Local energies of the spin-½ Ising bond-alternating chain with a field along x

Each cell n ∈ ℤ has spins aₙ and bₙ of length ½ (ħ = 1), and

H = Σₙ [aᶻₙbᶻₙ + 0.25 bᶻₙaᶻₙ₊₁ − 0.5 (aˣₙ + bˣₙ)].

Bound the ground-state energy per cell, e, by Barta's inequality with Jastrow functions.

Bounds are rounded outwards (lower ones down, upper ones and ⟨H⟩ up), but a fraction's decimal after ≈ is rounded to the nearest. Gaps come from the printed bounds.

No off-diagonal element in the z basis is positive. The ground state is then nonnegative, so for any ψ > 0, e is an average of the local energy Hψ/ψ per cell over configurations, and at least its minimum. A pattern lists the sites in the order a₁, b₁, a₂, … and repeats.

For ψ = 1 the local energy is −0.1875 on ↑↑, −0.8125 on ↑↓, −0.5 on ↑↑↑↓, −0.3125 on ↑↑↓↓, −0.6875 on ↑↓↓↑ and −35/48 on ↑↓↑↓↓↑, and a search of all patterns finds nothing lower than −0.8125.

For ψ = Πₙ u^(2 aᶻₙbᶻₙ) v^(2 bᶻₙaᶻₙ₊₁), lowering aᶻₙ multiplies ψ by u^(−2bᶻₙ) v^(−2bᶻₙ₋₁); lowering bᶻₙ, by u^(−2aᶻₙ) v^(−2aᶻₙ₊₁) (with the values before the move).

pattern | local energy | at u = 2/3, v = 5/6
↑↑ | 0.3125 − 0.5u⁻¹v⁻¹ | −0.5875
↑↓ | −0.3125 − 0.5uv | −0.5903
↑↑↑↓ | −0.125(u⁻¹v⁻¹ + u⁻¹v + uv⁻¹ + uv) | −0.5507
↑↑↓↓ | 0.1875 − 0.5u⁻¹v | −0.4375
↑↓↓↑ | −0.1875 − 0.5uv⁻¹ | −0.5875
↑↓↑↓↓↑ | −11/48 − (1/3)uv⁻¹ − (1/6)uv | −0.5884

Each piece of the local energy depends on at most three consecutive spins, so a configuration is a path through overlapping words, and the lowest is a cycle. The table shows a few, including the lowest from a search of them all, the pattern ↑↓, so e ≥ −85/144 ≈ −0.5903.

A matrix-product state of bond dimension 8 gives e ≤ −0.563902. Each row below optimizes one factor for every product of z components of its type and of even degree. Distances count places in the order above. The factors printed above were simplified, so a row of the same type can do better. A gap is the distance to −0.563902 as a fraction of |e| ≈ 0.563902.

products | factors | e ≥ | gap | some lowest patterns | ⟨H⟩ in ψ | time
pairs, distance ≤ 1 | 2 | −0.590 | 4.6% | ↓↑, ↓↓, ↑↓↓↑ | −0.5612 | 0.01 s
pairs, distance ≤ 2 | 4 | −0.5706 | 1.2% | ↓↑, ↑↓↓↑, ↑↑↓↓↓↑ | −0.56377 | 0.03 s
pairs, distance ≤ 3 | 6 | −0.5665 | 0.46% | ↓↑, ↑↑↑↓, ↑↑↓↓ | −0.56387 | 0.03 s
pairs, distance ≤ 4 | 8 | −0.5657 | 0.32% | ↓↑, ↑↓↓↑, ↑↓↓↑↓↑ | −0.56388 | 0.04 s
pairs, distance ≤ 5 | 10 | −0.5654 | 0.27% | ↓↑, ↑↑↑↓↑↓, ↑↑↓↑↑↓ | −0.56388 | 0.1 s
pairs, distance ≤ 6 | 12 | −0.5653 | 0.25% | ↑↑↑↓, ↑↑↓↑, ↑↓↓↑ | not computed | 0.3 s
degree ≤ 4, distance ≤ 3 | 8 | −0.5660 | 0.37% | ↑↑, ↓↑, ↑↑↑↓ | −0.56388 | 0.06 s
degree ≤ 4, distance ≤ 4 | 16 | −0.56462 | 0.13% | ↓↑, ↑↓↓↑, ↑↓↑↓↓↑ | −0.56390 | 0.08 s

So local energies and that state give −0.56462 ≤ e ≤ −0.563902. The lower bound comes from the optimized factors of the row “degree ≤ 4, distance ≤ 4”, by a separate certificate that is not printed. For comparison, locally translation-invariant density matrices on seven spins give e ≥ −0.563966 (0.4 s), a gap of 0.000064, which is 11 times narrower than the 0.000718 of local energies. Altogether, with those density matrices, −0.563966 ≤ e ≤ −0.563902.